Delsarte–Yudin and Cohn–Woo three-point bounds for 30 particles on the sphere S⁷ with the Yukawa repulsion exp(−2r)/r

N = 30 classical particles lie on the unit sphere in ℝ⁸, and r is the chord between two. The energy E sums exp(−2r)/r over all 435 pairs, and E₀ is its minimum.

Bounds are rounded outwards (lower ones down, upper ones up). The percentages that pairs and triples leave or close come from the printed bounds.

Write exp(−2r)/r as f(t), with t = x·y = 1 − r²/2. The zonal polynomials of S⁷ are P₁ = t, P₂ = (8t² − 1)/7, P₃ = (10t³ − 3t)/7, P₄ = (40t⁴ − 20t² + 1)/21, … By the addition theorem, each structure factor S_k = 1 + (1/15) Σ_pairs P_k(t) is a sum of squares. For h = Σ c_k P_k,
E = 450 c₀ − 15 h(1) + Σ_pairs (f − h) + 15 Σ_(k≥1) c_k S_k,
so E₀ ≥ 450 c₀ − 15 h(1) if h ≤ f and c₁, c₂, … ≥ 0.

Where should h touch f? The uniform moments are ⟨t^j⟩ = 0, 1/8, 0, 3/80, … If S₁ to S_m vanished, a particle's 29 partners would have Σ t^j = 30⟨t^j⟩ − 1 = −1, 11/4, −1, 1/8, … up to j = m. Rule m, the Gauss or Radau quadrature for these sums, puts w partners at each root t of a polynomial. As f's derivatives are nonnegative, its Hermite interpolant there is an h ≤ f. Each has c_k ≥ 0, and proves E₀ ≥ 15 Σ w f. The last column is the rule's own 1 + Σ w P_(m+1)(t), which no real configuration can make negative. All entries are calculated from the unrounded t and w.
m | polynomial | t (w) | f(t) | lower bound | S_(m+1)
1 | 29t + 1 | −1/29 (29) | 0.03915 | 17.03 | −3.1
2 | (t + 1)(16t − 1) | −1 (2.65), 1/16 (26.35) | 0.009158, 0.04722 | 19.02 | −2.3
3 | 12t² + 4t − 1 | −1/2 (8.75), 1/6 (20.25) | 0.01807, 0.05858 | 20.1648 | 0.83
At m = 4 the rule needs w = −2.5 at t = −1. Rule 3 has S₅ = 1.9, S₆ = 1.0, S₇ = 0.47, S₈ = 1.1, S₉ = 1.2, and nothing negative up to k = 16, so by duality those degrees add nothing.

For an explicit h of degree 3, round the nodes to −0.5, −0.5, 0.15, 0.15 (doubled where h is tangent). Calculated unrounded and shown to 6 decimals, f's divided differences are
order 0: 0.018072, 0.018072, 0.056529, 0.056529
order 1: 0.026891, 0.059166, 0.119965
order 2: 0.049653, 0.093537
order 3: 0.067514
h = 0.018072 + 0.026891(t + 0.5) + 0.049653(t + 0.5)² + 0.067514(t + 0.5)²(t − 0.15)
= 0.041399 + 0.083296t + 0.10704t² + 0.067514t³
= 0.054779 + 0.10355 P₁ + 0.09366 P₂ + 0.04726 P₃.
Here f − h = (t + 0.5)²(t − 0.15)² f⁽⁴⁾(ξ)/24 ≥ 0, h(1) = 0.29925 and E₀ ≥ 20.161.

Could real particles follow rule 3? Call its shells A, B. The polynomials ℓ_a = Σ ℓ_ak P_k that are 1 on shell a and 0 on the others are 0.25 − 1.5 P₁, 0.75 + 1.5 P₁. Sums of their products would be uniform averages, so a pair in shell c, at t, would carry 30 Σ ℓ_ak ℓ_bk P_k(t)/n_k − ℓ_a(1)δ_bc − ℓ_b(1)δ_ac triangles with the other sides a and b, where n_k = 1, 8 counts harmonics. The table uses the unrounded t and ℓ.
ab on c | Gram determinant | count
AA on A | 0 | 0.156
AB on A | 0.556 | 7.594
BB on A | 0.667 | 12.656
AA on B | 0.556 | 3.281
AB on B | 0.667 | 5.469
BB on B | 0.926 | 13.781
The counts aren't all integers. About one particle, each of its B partners would see others at azimuthal cosines −0.543 (×5.469), 0.143 (×13.781), so (from the unrounded values) their structure factors on S⁶ would start 0, 0, 0.25, 1.07, 1.83, 0.83.

For three distinct particles x, y, z let u = x·y, v = x·z, p = y·z − uv and q = (1 − u²)(1 − v²). The zonal polynomials of the azimuths about x become Q₀ = 1, Q₁ = p, Q₂ = (7p² − q)/6, Q₃ = (3p³ − pq)/2, Q₄ = (33p⁴ − 18p²q + q²)/16, Q₅ = (143p⁵ − 110p³q + 15pq²)/48, … Averaged over triples, M_k[i, j] = 28⟨u^i v^j Q_k⟩ + ⟨u^(i+j) (1 − u²)^k⟩ is positive semidefinite, by the same addition theorem, and the Gram determinant requires q ≥ p². A semidefinite program adds this up to total degree D, and interval arithmetic verifies its bound.
D | moments | nearest shells t (w) with w > 0.06, uncertified | lower bound | seconds
6 | 22 | −0.5 (8.8), 0.17 (20.3) | no gain | 0.3
8 | 40 | −0.5 (8.8), 0.17 (20.3) | no gain | 0.4
10 | 66 | −0.5 (8.8), 0.17 (20.3) | no gain | 0.7
12 | 101 | −0.5 (8.8), 0.17 (20.3) | no gain | 1.8

The best of 1000 numerical descents has, numerically, 2 kinds of site (20 + 10). Its pairs lie at t = −0.600 (×30), −0.530 (×20), −0.509 (×40), −0.454 (×10), −0.333 (×30), 0.002 (×40), 0.149 (×60), 0.169 (×120), 0.216 (×20), 0.217 (×30), 0.236 (×30), 0.254 (×5), where f = 0.01562, 0.01729, 0.01784, 0.01938, 0.02337, 0.04194, 0.05644, 0.05887, 0.06529, 0.06541, 0.06823, 0.07117 (at the unrounded t). Its verified energy gives 20.1648 ≤ E₀ ≤ 20.2216. Random positions average 27.257, so the correlation energy (the amount that the upper bound saves) is 7.035. Pairs alone leave 0.81% of the correlation energy. Triples close 0% of that at D = 6, 0% at D = 8, 0% at D = 10 and 0% at D = 12, leaving 0.81%.